Delsarte–Yudin bounds for 10 pure states on ℂP⁷ with the Coulomb repulsion 1/r

N = 10 pure states of a system with 8 levels act as classical particles. Unit vectors x and y have the distance r = √(1 − |⟨x,y⟩|²). The energy E sums 1/r over all 45 pairs, and E₀ is its minimum.

Bounds are rounded outwards (lower ones down, upper ones up). Gaps come from the printed bounds.

With t = |⟨x,y⟩|², a pair has f(t) = 1/(1 − t)^(1/2). The zonal polynomials of ℂP⁷ are P₁ = (8t − 1)/7, P₂ = (45t² − 18t + 1)/28, P₃ = (220t³ − 165t² + 30t − 1)/84, P₄ = (1001t⁴ − 1144t³ + 396t² − 44t + 1)/210, … By the addition theorem, each structure factor S_k = 1 + (1/5) Σ_pairs P_k(t) is a sum of squares. For h = Σ c_k P_k,
E = 50 c₀ − 5 h(1) + Σ_pairs (f − h) + 5 Σ_(k≥1) c_k S_k,
so E₀ ≥ 50 c₀ − 5 h(1) if h ≤ f and c₁, c₂, … ≥ 0.

Where should h touch f? The uniform moments are ⟨t^j⟩ = 1/8, 1/36, … If S₁ to S_m vanished, a particle's 9 partners would have Σ t^j = 10⟨t^j⟩ − 1 = 1/4, −13/18, … up to j = m. Rule m, the Gauss or Radau quadrature for these sums, puts w partners at each root t of a polynomial. As f's derivatives are nonnegative, its Hermite interpolant there is an h ≤ f. Each has c_k ≥ 0, and proves E₀ ≥ 5 Σ w f. The last column is the rule's own 1 + Σ w P_(m+1)(t), which no real configuration can make negative. All entries are calculated from the unrounded t and w.
m | polynomial | t (w) | f(t) | lower bound | S_(m+1)
1 | 36t − 1 | 1/36 (9) | 1.014 | 45.63832 | 1.2
At m = 2, the rule has a root outside (0, 1). Rule 1 has S₃ = 0.97, S₄ = 1.0, S₅ = 1.0, S₆ = 1.0, S₇ = 1.0, and nothing negative up to k = 12, so by duality those degrees add nothing.

The tangent at t = 0.03 is, to 6 decimals,
h = 1.015346 + 0.523374(t − 0.03)
= 0.999645 + 0.523374t
= 1.065067 + 0.457953 P₁.
Here f − h = (t − 0.03)² f⁽²⁾(ξ)/2 ≥ 0, h(1) = 1.52302 and E₀ ≥ 45.6382.

The best of 1000 numerical descents has, numerically, 3 kinds of site (4 + 4 + 2). Its pairs lie at t = 0.00411 (×1), 0.01211 (×4), 0.01343 (×8), 0.02098 (×4), 0.02479 (×4), 0.02641 (×8), 0.03017 (×4), 0.04006 (×4), 0.04556 (×4), 0.05822 (×2), 0.05835 (×2), where f = 1.002, 1.006, 1.007, 1.011, 1.013, 1.013, 1.015, 1.021, 1.024, 1.030, 1.031 (at the unrounded t). Its verified energy gives 45.63832 ≤ E₀ ≤ 45.64235. Random positions average 48.462, so the correlation energy (the amount that the upper bound saves) is 2.820. Relative to the correlation energy, the gap is 0.14% at degree 1.

Of the remaining gap of 0.00403, Σ (f − h) supplies 91.3% (all shares are uncertified, and from unrounded values). Here the trial's pairs are assigned to the relaxed optimum's nearest shell in t:
r | partners, relaxed | partners, trial | share of gap
0.986 | 9.00 | 9 | 91.3%
The S_k supply 8.7%. Forbidding P_k at degree 1 adds the last column to the relative gap. A 0 means zero within the solvers' tolerance.
k | c_k | relaxed S_k | trial S_k | share of gap | loss
1 | 0.456 | 0 | 0.00015 | 8.7% | 23%

No slack term can exceed the gap, so a ground state has every r ≥ 0.93 (by interval bounds on the last f − h; the trial's least is 0.970) and S₁ ≤ 0.00403/(5c₁) ≤ 0.0018.